Bounds on the spin states of ions of spin 1/2 and 3/2 joined by a ligand at 80°

The cluster has six orbitals and eight electrons, with model parameters in eV:
- ion A: orbital d₁ at ε = −3; U = 5
- ligand L: orbitals x and y at ε = −8; U = 4, J = 0.8
- ion B: orbitals d₁, d₂ and d₃ at ε = −9.8; U = 5, J = 0.8
Each atom has Σ εᵢnᵢ + U Σ nᵢ↑nᵢ↓, plus Kanamori's (U − 5J/2)nᵢnⱼ − 2J Sᵢ·Sⱼ + J(c†ᵢ↑c†ᵢ↓cⱼ↓cⱼ↑ + h.c.) for each pair of its orbitals. The hopping −t Σσ (c†ᵢσ cⱼσ + h.c.) has t = 0.64 for A(d₁)–L(x); t = −0.64 for B(d₁)–L(x); t = 0.77 for A(d₁)–L(y) and B(d₁)–L(y); t = 0.1 for A(d₁)–B(d₁).

E(S) is this finite model's lowest energy with total spin S, measured from −40.6 eV, the rounded minimum without hopping. Which spin is lowest, and how much of the Hilbert space does a proof need?

Bounds are rounded outwards (lower ones down, upper ones up, after a tiny safety margin that can shift even round values). Differences and percentages come from the printed numbers.

Write n(s) for an atom with n electrons and spin s. The atomic multiplets used below are
- A: 0(0) at 0; 1(1/2) at −3; 2(0) at −1
- L: 2(1) at −14.4; 2(0) at −12.8 and −11.2; 3(1/2) at −16; 4(0) at −16
- B: 2(1) at −17; 3(3/2) at −21.6; 3(1/2) at −19.2; 4(1) at −19.6; 4(0) at −18

Sort the states of spin S into classes by the multiplet on each atom. If a state's parts have lengths xₖ, then ⟨H⟩ ≥ Σ fₖxₖ² − 2Σ τₖₗxₖxₗ, where fₖ is class k's atomic energy and τₖₗ, for l < k, is the norm of the hopping between two classes. So this comparison matrix's lowest eigenvalue bounds E(S) from below. H also conserves the parity of the electron count in each of {A(d₁), L(x), L(y), B(d₁)}, B(d₂) and B(d₃), so each parity sector can have its own matrix, and E(S) is at least the least of their bounds. Numerically a lowest state lies in (even, odd, odd) for S = 1 and 2. There the matrix has 12 classes for S = 1 and four classes for S = 2.

class | A L B | f | τ to earlier rows, S = 1 | τ to earlier rows, S = 2 | x² at the bound, S = 2 | true weight
1 | 1(1/2) 4(0) 3(3/2) | 0 | – | – | 0.736 | 0.746
2 | 1(1/2) 3(1/2) 4(1) | 2 | 1.00 to 1 | 1.00 to 1 | 0.126 | 0.121
3 | 2(0) 3(1/2) 3(3/2) | 2 | 1.00 to 1, 0.100 to 2 | 1.00 to 1, 0.100 to 2 | 0.126 | 0.121
4 | 1(1/2) 4(0) 3(1/2) | 2.4 | 1.00 to 2 | no such state | – | –
5 | 1(1/2) 3(1/2) 4(0) | 3.6 | 1.00 to 4 | no such state | – | –
6 | 2(0) 3(1/2) 3(1/2) | 4.4 | 0.100 to 2, 1.00 to 4, 0.100 to 5 | no such state | – | –
7 | 0(0) 4(0) 4(1) | 5 | 0.115 to 1, 1.42 to 2, 0.0817 to 4 | no such state | – | –
8 | 2(0) 2(1) 4(1) | 5.6 | 1.00 to 2, 0.578 to 3, 0.818 to 6 | 1.00 to 2, 1.00 to 3 | 0.012 | 0.012
9 | 2(0) 4(0) 2(1) | 6.6 | 0.115 to 1, 1.16 to 3, 0.0817 to 4, 0.818 to 6 | no such state | – | –
10 | 2(0) 2(0) 4(1) | 7.2 | 1.00 to 2, 0.818 to 3, 0.578 to 6 | no such state | – | –
11 | 2(0) 2(1) 4(0) | 7.2 | 1.00 to 5, 1.00 to 6 | no such state | – | –
12 | 2(0) 2(0) 4(1) | 8.8 | 1.00 to 2, 0.818 to 3, 0.578 to 6 | no such state | – | –

With their entries unrounded, the matrices' lowest eigenvalues are at least −1.1116 and −0.8294. Next, keep all states below a cut in f. Alone they give an upper bound. Keeping their coupling to the rest, whose own block is replaced by floors from its comparison matrix, gives a lower bound. For S = 2 the cuts keep 1, 9, 12 and 15 of 15 states. The last row is a verified diagonalization, and the others took 0.2 s in all.

method | E(1) | E(2)
classes by charge alone | ≥ −1.413 | ≥ −0.845
classes by multiplet | ≥ −1.279 | ≥ −0.845
classes by multiplet and parity | ≥ −1.112 | ≥ −0.830
cut at 1 eV | [−1.112, 0.001] | [−0.830, 0.001]
cut at 3 eV | [−0.880, −0.732] | [−0.807, −0.738]
cut at 6 eV | [−0.795, −0.757] | [−0.807, −0.806]
cut at 10 eV | [−0.795, −0.794] | [−0.807, −0.806]
all states | [−0.7944, −0.7943] | [−0.8068, −0.8067]

For S = 2 the multiplet bound in the sector shown misses the last row's upper end by 0.0227 eV, or 2.8% of |E(2)|, which measures the gain from hopping. Making the true state's couplings between classes all negative changes nothing, so the slack comes from its parts not attaining the norms and floors. The ground state is a quintet, as the same diagonalization puts the spins not shown at or above 0.64 eV, and the triplet is 12.3 to 12.5 meV higher. Given its upper bound, the rows down to the cut at 6 eV already exclude the other spin shown. Comparing the bounds by multiplet and parity with each other would wrongly favour S = 1.

With every hopping scaled, the bound by multiplet and parity and a numerical eigenvector give these brackets.

factor | E(1) | E(2) | width/|E(2)|
0.25 | [−0.0649, −0.0614] | [−0.06219, −0.06156] | 1.0%
0.5 | [−0.269, −0.232] | [−0.2385, −0.2340] | 1.9%
1.5 | [−2.396, −1.520] | [−1.599, −1.549] | 3.2%
2 | [−3.895, −2.332] | [−2.459, −2.379] | 3.4%